Weighted cluster bounds for the Hubbard model on the square lattice of plaquettes at n = 1

Spin-½ electrons move on an infinite two-dimensional lattice with sites A, B, C and D in each cell. Each cell's bonds, with the far end's cell offset in brackets, are of two types:
  α (in plaquettes): A–B, A–C, B–D, C–D, with t = 1
  β (between plaquettes): B–A(1,0), D–C(1,0), C–A(0,1), D–B(0,1), with t = 0.5
Each site has four bonds.

  H = −Σ_bonds t T_ij + Σ_sites (U/2) q_i²,

with T_ij = Σ_σ (c†_iσ c_jσ + h.c.) and q_i = n_i − 1. Here U = 6. There is n = 1 electron per site, and e is the ground-state energy per site. How well do clusters of 2 to 8 sites, and stars, bound e from below?

Bounds are rounded outwards (lower ones down, upper ones up), and levels are rounded down unless marked “about”. Unless stated otherwise, gaps and percentages come from the printed numbers.

Single bonds. Sharing each site's terms equally among its bonds writes H as a sum of two-site operators h.
  α, 4 per cell: h = −T_12 + 0.75(q_1² + q_2²). Its covalent and even ionic singlets form [[0, −2], [−2, 1.5]]. With N = 0 to 4 electrons the lowest levels are 1.5, −0.25, 0.75 − 0.25√73 ≥ −1.3861, −0.25 and 1.5.
  β, 4 per cell: h = −0.5 T_12 + 0.75(q_1² + q_2²). Its covalent and even ionic singlets form [[0, −1], [−1, 1.5]]. The levels are 1.5, 0.25, −0.5, 0.25 and 1.5.
The minima add, so e ≥ [4 × (−1.3861) + 4 × (−0.5)]/4 = −1.8861.

Stars. Give each site its own terms and half of each of its bonds. Its neighbours then enter through a single orbital 2, with hopping ½√(Σt²).
  Σt² = 2 × 1² + 2 × 0.5², so h = −√0.625 T_12 + 3 q_1², with lowest levels 3, 1.5 − 0.25√46 ≥ −0.1956, 1.5 − 0.5√19 ≥ −0.6795, 1.5 − 0.25√46 ≥ −0.1956 and 3 for N = 0 to 4.
So e ≥ 4 × (−0.6795)/4 = −0.6795.

Upper bounds come from trial states. Uncorrelated sites, filled at random so as to minimize just the on-site terms, have energy 0. A Hartree–Fock state (local spins up to 0.44, hardly any net spin) gives e ≤ −0.3865. Separate strips holding 7/8 of the bonds, in matrix-product states of bond dimension 120, give e ≤ −0.4387. A gap is the distance from a lower bound to −0.4387, relative to the energy 0.4387 gained over the uncorrelated sites.

Anderson's clusters. Averaging a ground state over the lattice's symmetries keeps its energy and gives equivalent terms equal means. All sites are equivalent. So if a cluster operator h has the same total coefficient, for each type of term, as one cell of H, then 4e = ⟨h⟩, which is at least the lowest level λ of h over all sectors of particle number and Sᶻ. Particle–hole symmetry makes a chemical potential unnecessary. A cluster's means refer to the lowest state of h, or to a mixture if there are several. The table gives the lower bound on e when each total is shared equally, and when the shares are optimized. Sites are named by position, so B10 is site B of cell (1,0).
row | sites | shape | bonds | largest sector | equal weights | optimized | gap | seconds
(a) | B00 D00 A10 | path | 1α 1β | 9 | −1.3578 | −1.1647 | 165% | <0.1
(b) | B00 D00 A10 C10 | 4-ring | 2α 2β | 36 | −1.0227 | −1.0227 | 133% | <0.1
(c) | A00 B00 D00 A10 | star | 2α 1β | 36 | −0.9691 | −0.7808 | 78% | <0.1
(d) | A00 B00 C00 D00 A01 | 4-ring, one dangling site | 4α 1β | 100 | −0.9349 | −0.7366 | 68% | 0.1
(e) | B00 C00 D00 B01 C10 | star | 2α 2β | 100 | −0.9505 | −0.6603 | 51% | 0.1
(f) | A00 B00 C00 D00 A01 B01 | two 4-rings | 5α 2β | 400 | −0.7207 | −0.6375 | 45% | 0.3
(g) | A00 B00 C00 D00 B01 C10 | 4-ring, two dangling sites | 4α 2β | 400 | −0.7555 | −0.5936 | 35% | 0.3
(h) | A00 B00 C00 D00 A01 B01 C01 | two 4-rings, one dangling site | 6α 2β | 1225 | −0.7379 | −0.6021 | 37% | 2
(i) | A00 B00 C00 D00 A01 B01 C10 | two 4-rings, one dangling site | 5α 3β | 1225 | −0.6988 | −0.5675 | 29% | 2
(j) | A00 B00 C00 D00 A01 B01 C01 D01 | three 4-rings | 8α 2β | 4900 | −0.7631 | −0.5717 | 30% | 4
(k) | B01 D01 C10 A11 B11 C11 D11 A12 | two 4-rings, two dangling sites | 5α 4β | 4900 | −0.7360 | −0.5399 | 23% | 10
With equal weights (h), (j) and (k) each lose to some smaller cluster. Optimized, (e) with 5 sites beats every equal-weight row. At equal size, optimized (c) beats (b), (e) beats (d), (g) beats (f) and (k) beats (j) despite having fewer bonds.

Number the sites as listed, from 1. Row (a) has bonds α 12, β 13. Its optimized weights round to
  h = −4 T_12 − 2 T_13 + 8.89 q_1² + 3.21 q_2² − 0.1 q_3².
With 0, 1, 2, … electrons the lowest levels are about 12.00, 0.76, −4.658, −4.659, −4.658, 0.76, 12.00. The proved minimum gives e ≥ −4.6586/4 ≥ −1.1647.

Row (f) has bonds α 12 13 24 34 56, β 35 46. Its optimized weights round to
  h = −0.21 T_12 − 1.48(T_13 + T_24)/2 − 1.77 T_34 − 0.54 T_56 − 2(T_35 + T_46)/2 + 0.59(q_1² + q_2²)/2 + 9.22(q_3² + q_4²)/2 + 2.19(q_5² + q_6²)/2.
The levels are about 12.00, 5.33, 0.73, −0.62, −1.71, −2.17, −2.550, −2.17, −1.71, −0.62, 0.73, 5.33, 12.00. The proved minimum gives e ≥ −2.5500/4 = −0.6375.

Row (g) has bonds α 12 13 24 34, β 45 46. Its optimized weights round to
  h = −0.91(T_12 + T_13)/2 − 3.09(T_24 + T_34)/2 − 2(T_45 + T_46)/2 + 0.83 q_1² + 2.38(q_2² + q_3²)/2 + 8.53 q_4² + 0.26(q_5² + q_6²)/2.
The levels are about 12.00, 2.66, −0.11, −1.06, −1.92, −2.28, −2.374, −2.28, −1.92, −1.06, −0.11, 2.66, 12.00. The proved minimum gives e ≥ −2.3741/4 ≥ −0.5936.

Row (i) has bonds α 12 13 24 34 56, β 35 46 47. In its certificate, h is the sum over rows of the coefficient times the average of the operators.
operators | equal share | mean at equal shares (uncertified) | optimized coefficient, rounded
T_ij on α bonds, total −4:
  T_12 | 1/5 | 0.89 | −0.41
  T_13 | 1/5 | 0.89 | −0.61
  T_24 | 1/5 | 0.73 | −1.2
  T_34 | 1/5 | 0.49 | −1.6
  T_56 | 1/5 | 1.12 | −0.18
T_ij on β bonds, total −2:
  T_35 | 1/3 | 0.63 | −0.41
  T_46 | 1/3 | 0.55 | −0.9
  T_47 | 1/3 | 0.91 | −0.69
q_i², total 12:
  q_1² | 1/7 | 0.17 | 0.76
  q_2² | 1/7 | 0.16 | 1.01
  q_3² | 1/7 | 0.17 | 2.7
  q_4² | 1/7 | 0.21 | 6.78
  q_5² | 1/7 | 0.16 | 0.28
  q_6² | 1/7 | 0.16 | 0.52
  q_7² | 1/7 | 0.09 | −0.05
The levels are about 12.00, 4.30, 0.71, −0.43, −1.30, −1.90, −2.263, −2.270, −2.263, −1.90, −1.30, −0.43, 0.71, 4.30, 12.00. The proved minimum gives e ≥ −2.2701/4 ≥ −0.5676. A separate certificate, not shown, has less rounded coefficients, and its own minimum over all particle numbers gives −0.5675. Equal weights let ⟨T_56⟩ exceed ⟨T_34⟩ by 0.63, and the optimum brings both to about 0.72.

Reweighting (i) gains 0.1313, or 50% of its gap at equal weights. By the unrounded bounds of separate runs, reweighting only q_i² gives 27% of that gain and only T_ij gives 17%.

The gap 0.1288 of (i) splits among the terms of H by the difference of their uncertified means:
term | coefficient per site | mean in the bound | in the best trial state | part of the gap
T_ij on α bonds | −1 | 0.7203 | 0.6799 | 0.0404
T_ij on β bonds | −0.5 | 0.6454 | 0.1375 | 0.2540
q_i² | 3 | 0.1585 | 0.1033 | −0.1656

Result: −0.5399 ≤ e ≤ −0.4387, a gap of 23%. The lower bound comes from row (k), by a separate certificate that is not shown. The best mean-field energy found, −0.3865, is too high by 0.0522 to 0.1534.